Frustration among ten commuting Pauli strings on four qubits

Each site has a spin ½ with Pauli matrices X, Y, Z, and a string is a product of these. Using the relations among its commuting terms, find the lowest eigenvalue E₀ of
  (a) H = X₁Z₂ + Z₃Y₄ − 2Y₁Y₂Z₃ + 2Z₁X₂Z₃ − 2Z₁X₂Y₄ − 2X₁X₃Z₄ − 2Z₂Y₃X₄ − 2Z₂X₃Z₄ + 2Z₁Y₂Y₃Z₄ − 2Y₁X₂Y₃Z₄
  (b) H = −2Z₁Z₂ − 2Z₃X₄ − 5Y₁Y₂Z₃ − 4Y₁Y₂X₄ − 5X₁X₂X₄ + 5Z₁X₃Z₄ − 2Z₂X₃Z₄ − 5Z₂Y₃Y₄ + 3X₁Y₂Y₃Z₄ − 5Y₁X₂X₃Y₄
  (c) H = −Z₁Z₂ + Z₃Z₄ + Y₁X₂Z₃ − X₁Y₂Z₃ − X₁Y₂Z₄ − Y₁X₂Z₄ − Z₁Y₃X₄ + Z₁X₃Y₄ − Z₂Y₃X₄ − Z₂X₃Y₄
  (d) H = −X₁X₂ + 3X₃Z₄ − Y₁Y₂X₃ − 2Z₁Z₂X₃ − 3Z₁Z₂Z₄ − 2Y₁Y₂Z₄ − X₁Y₃Y₄ − 3X₁Z₃X₄ − 2X₂Y₃Y₄ + X₂Z₃X₄

(a) Give each string the sign that H favours: g₁ = −X₁Z₂, g₂ = −Z₃Y₄, g₃ = Y₁Y₂Z₃, g₄ = −Z₁X₂Z₃, g₅ = Z₁X₂Y₄, g₆ = X₁X₃Z₄, g₇ = Z₂Y₃X₄, g₈ = Z₂X₃Z₄, g₉ = −Z₁Y₂Y₃Z₄, g₁₀ = Y₁X₂Y₃Z₄. With the projectors uₖ = (1 − gₖ)/2,
  H = −18 + 2u₁ + 2u₂ + 4u₃ + 4u₄ + 4u₅ + 4u₆ + 4u₇ + 4u₈ + 4u₉ + 4u₁₀.

Where a product is −1, at least one factor is −1. Among the frustrated products are
  g₁g₉g₁₀ = (−Y₁X₂Y₃Z₄)(Y₁X₂Y₃Z₄) = −1, so u₁ + u₉ + u₁₀ ≥ 1
  g₃g₆g₉ = (Z₁Y₂Y₃Z₄)(−Z₁Y₂Y₃Z₄) = −1, so u₃ + u₆ + u₉ ≥ 1
  g₃g₈g₁₀ = (−Y₁X₂Y₃Z₄)(Y₁X₂Y₃Z₄) = −1, so u₃ + u₈ + u₁₀ ≥ 1
With weights 2, 2 and 2 they add up to 2u₁ + 4u₃ + 2u₆ + 2u₈ + 4u₉ + 4u₁₀ ≥ 6. No coefficient exceeds H's, so E₀ ≥ −18 + 6 = −12.

The strings g₁, g₂, g₃ and g₆ are independent, so some state has g₁ = g₃ = −1, g₂ = g₆ = 1. In it
  g₄ = g₁g₃ = 1
  g₅ = g₁g₂g₃ = 1
  g₇ = −g₁g₂g₆ = 1
  g₈ = −g₁g₆ = 1
  g₉ = −g₃g₆ = 1
  g₁₀ = g₁g₃g₆ = 1
It pays for g₁ and g₃, and has energy −18 + 2 + 4 = −12. The bounds meet, so E₀ = −12.

(b) Let g₁ = Z₁Z₂, g₂ = Z₃X₄, g₃ = Y₁Y₂Z₃, g₄ = Y₁Y₂X₄, g₅ = X₁X₂X₄, g₆ = −Z₁X₃Z₄, g₇ = Z₂X₃Z₄, g₈ = Z₂Y₃Y₄, g₉ = −X₁Y₂Y₃Z₄, g₁₀ = Y₁X₂X₃Y₄. Then
  H = −38 + 4u₁ + 4u₂ + 10u₃ + 8u₄ + 10u₅ + 10u₆ + 4u₇ + 10u₈ + 6u₉ + 10u₁₀.

Among the frustrated products are
  g₁g₆g₇ = (−Z₂X₃Z₄)(Z₂X₃Z₄) = −1, so u₁ + u₆ + u₇ ≥ 1
  g₅g₈g₉ = (X₁Y₂Y₃Z₄)(−X₁Y₂Y₃Z₄) = −1, so u₅ + u₈ + u₉ ≥ 1
With weights 4 and 6 they add up to 4u₁ + 6u₅ + 4u₆ + 4u₇ + 6u₈ + 6u₉ ≥ 10, so E₀ ≥ −38 + 10 = −28.

The strings g₁, g₂, g₃ and g₆ are independent, so some state has g₁ = −1, g₂ = g₃ = g₆ = 1. In it
  g₄ = g₂g₃ = 1
  g₅ = −g₁g₂g₃ = 1
  g₇ = −g₁g₆ = 1
  g₈ = −g₁g₂g₆ = 1
  g₉ = −g₃g₆ = −1
  g₁₀ = −g₁g₂g₃g₆ = 1
It pays for g₁ and g₉, and has energy −38 + 4 + 6 = −28. The bounds meet, so E₀ = −28.

(c) Let g₁ = Z₁Z₂, g₂ = −Z₃Z₄, g₃ = −Y₁X₂Z₃, g₄ = X₁Y₂Z₃, g₅ = X₁Y₂Z₄, g₆ = Y₁X₂Z₄, g₇ = Z₁Y₃X₄, g₈ = −Z₁X₃Y₄, g₉ = Z₂Y₃X₄, g₁₀ = Z₂X₃Y₄. Then
  H = −10 + 2u₁ + 2u₂ + 2u₃ + 2u₄ + 2u₅ + 2u₆ + 2u₇ + 2u₈ + 2u₉ + 2u₁₀.

Among the frustrated products are
  g₁g₃g₄ = (−X₁Y₂Z₃)(X₁Y₂Z₃) = −1, so u₁ + u₃ + u₄ ≥ 1
  g₂g₉g₁₀ = (−Z₂X₃Y₄)(Z₂X₃Y₄) = −1, so u₂ + u₉ + u₁₀ ≥ 1
With weights 2 and 2 they add up to 2u₁ + 2u₂ + 2u₃ + 2u₄ + 2u₉ + 2u₁₀ ≥ 4, so E₀ ≥ −10 + 4 = −6.

The strings g₁, g₂, g₃ and g₇ are independent, so some state has g₁ = g₂ = g₃ = g₇ = 1. In it
  g₄ = −g₁g₃ = −1
  g₅ = g₁g₂g₃ = 1
  g₆ = g₂g₃ = 1
  g₈ = g₂g₇ = 1
  g₉ = g₁g₇ = 1
  g₁₀ = −g₁g₂g₇ = −1
It pays for g₄ and g₁₀, and has energy −10 + 2 + 2 = −6. The bounds meet, so E₀ = −6.

(d) Let g₁ = X₁X₂, g₂ = −X₃Z₄, g₃ = Y₁Y₂X₃, g₄ = Z₁Z₂X₃, g₅ = Z₁Z₂Z₄, g₆ = Y₁Y₂Z₄, g₇ = X₁Y₃Y₄, g₈ = X₁Z₃X₄, g₉ = X₂Y₃Y₄, g₁₀ = −X₂Z₃X₄. Then
  H = −19 + 2u₁ + 6u₂ + 2u₃ + 4u₄ + 6u₅ + 4u₆ + 2u₇ + 6u₈ + 4u₉ + 2u₁₀.

Among the frustrated products are
  g₁g₈g₁₀ = (X₂Z₃X₄)(−X₂Z₃X₄) = −1, so u₁ + u₈ + u₁₀ ≥ 1
  g₂g₃g₆ = (−Y₁Y₂Z₄)(Y₁Y₂Z₄) = −1, so u₂ + u₃ + u₆ ≥ 1
  g₂g₄g₅ = (−Z₁Z₂Z₄)(Z₁Z₂Z₄) = −1, so u₂ + u₄ + u₅ ≥ 1
  g₂g₇g₈ = (−X₁Z₃X₄)(X₁Z₃X₄) = −1, so u₂ + u₇ + u₈ ≥ 1
  g₄g₆g₈g₉ = (−X₁X₂X₃Z₄)(X₁Z₃X₄)(X₂Y₃Y₄) = (−X₂Y₃Y₄)(X₂Y₃Y₄) = −1, so u₄ + u₆ + u₈ + u₉ ≥ 1
With weights 2, 2, 2, 2 and 2 they add up to 2u₁ + 6u₂ + 2u₃ + 4u₄ + 2u₅ + 4u₆ + 2u₇ + 6u₈ + 2u₉ + 2u₁₀ ≥ 10, so E₀ ≥ −19 + 10 = −9.

The strings g₁, g₂, g₃ and g₇ are independent, so some state has g₁ = g₃ = g₇ = −1, g₂ = 1. In it
  g₄ = −g₁g₃ = −1
  g₅ = g₁g₂g₃ = 1
  g₆ = −g₂g₃ = 1
  g₈ = −g₂g₇ = 1
  g₉ = g₁g₇ = 1
  g₁₀ = g₁g₂g₇ = 1
It pays for g₁, g₃, g₄ and g₇, and has energy −19 + 2 + 2 + 4 + 2 = −9. The bounds meet, so E₀ = −9.